First stop band for sound in a laminate of two layers

Longitudinal waves cross an infinite laminate of period 1, obeying −(p u′)′ = λ w u with λ = (2πν)². Its layers have thicknesses d = 0.2 and 0.8, moduli p = 20 and 5, and densities w = 8 and 2. Bound the frequencies ν₁ and ν₂ at the edges of the first gap.

Bounds are rounded outwards (lower ones down, upper ones up). Percentages come from the printed numbers, and those after “at least” are rounded down.

The edges are the two lowest antiperiodic eigenvalues λⱼ = 1/xⱼ, and by Hadamard's theorem the period's transfer matrix has (2 + tr T)/4 = Π(1 − λxⱼ). A layer with r = d/p, m = wd and φ² = λrm multiplies (u, pu′) by [[cos φ, r sin φ/φ], [−λm sin φ/φ, cos φ]]. The running product T is a power series with exact rational coefficients, shown here cut short and rounded:

through layer | r | m | T₁₁ | T₁₂ | T₂₁ | T₂₂
1 | 0.01 | 1.6 | 1 − 0.008λ + 1.0667×10⁻⁵λ² | 0.01 − 2.6667×10⁻⁵λ | −1.6λ + 0.0042667λ² | 1 − 0.008λ + 1.0667×10⁻⁵λ²
2 | 0.16 | 1.6 | 1 − 0.392λ + 0.015371λ² | 0.17 − 0.0094133λ | −3.2λ + 0.29013λ² | 1 − 0.152λ + 0.0044907λ²

The full, unrounded product has
(2 + tr T)/4 ≈ 1 − 0.136 λ + 0.004965333 λ² − 6.827804×10⁻⁵ λ³ + 4.930324×10⁻⁷ λ⁴ − 2.199787×10⁻⁹ λ⁵ + …

The xⱼ are the Green's operator's eigenvalues, all positive, and Newton's identities give its traces sₙ = Σ xⱼⁿ:
s₁ = Σr Σm/4 = 0.17×3.2/4 = 0.136
s₂ ≈ 0.136 s₁ − 0.004965333 × 2 ≈ 0.008565334
s₃ ≈ 0.136 s₂ − 0.004965333 s₁ + 6.827804×10⁻⁵ × 3 ≈ 0.0006944343
s₄ ≈ 0.136 s₃ − 0.004965333 s₂ + 6.827804×10⁻⁵ s₁ − 4.930324×10⁻⁷ × 4 ≈ 5.922701×10⁻⁵
s₅ ≈ 0.136 s₄ − 0.004965333 s₃ + 6.827804×10⁻⁵ s₂ − 4.930324×10⁻⁷ s₁ + 2.199787×10⁻⁹ × 5 ≈ 5.135547×10⁻⁶

Since x₁ ≤ s₁, ν₁ ≥ 0.431 (Lyapunov, Krein). The ratio sₙ/sₙ₋₁ bounds x₁ from below, being a weighted mean of the xⱼ. Likewise the roots of (s₃ − xs₂)(s₅ − xs₄) = (s₄ − xs₃)² are Ritz values, and bound x₁ and x₂ from below. From these s₂ to s₅, x² − 0.114062x + 0.00233284 ≈ 0, so x₁ ≥ 0.087357 and x₂ ≥ 0.0267. Each leaves less of s₅ for the other: x₁⁵ + x₂⁵ ≤ s₅, with x₂ ≤ x₁, gives x₁ ≤ 0.087476 and x₂ ≤ 0.0345. The exact traces confirm all four. Without rounding, in terms of ν = 1/(2π√x), and ending at other traces, against a true gap of about 0.38944 (uncertified, from the roots of 2 + tr T):

last trace | ν₁ | ν₂ | share of the gap proved
1 | ≥ 0.431 | ≥ 0.610 | none
2 | [0.523, 0.635] | ≥ 0.622 | none
3 | [0.534, 0.559] | ≥ 0.681 | 31.3%
4 | [0.5373, 0.5423] | [0.749, 1.355] | 53.1%
5 | [0.53811, 0.53849] | [0.858, 0.974] | 82.0%
6 | [0.538200, 0.538222] | [0.911, 0.935] | 95.7%
7 | [0.5382060, 0.5382073] | [0.9246, 0.9289] | 99.2%
8 | [0.5382063, 0.5382065] | [0.92708, 0.92787] | 99.9%
9 | [0.5382063, 0.5382064] | [0.92754, 0.92769] | 99.97%

Nine traces take 14 ms and forbid 0.5382064 < ν < 0.92754, a band 53% as wide as its central frequency. By their upper bounds, the two edges supply at least 64% and 21% of s₁, and 96% and 3.6% of s₃. The travel time is Σ√(rm) ≈ 0.126 + 0.506, so Bragg's condition gives ν ≈ 0.791, inside the gap.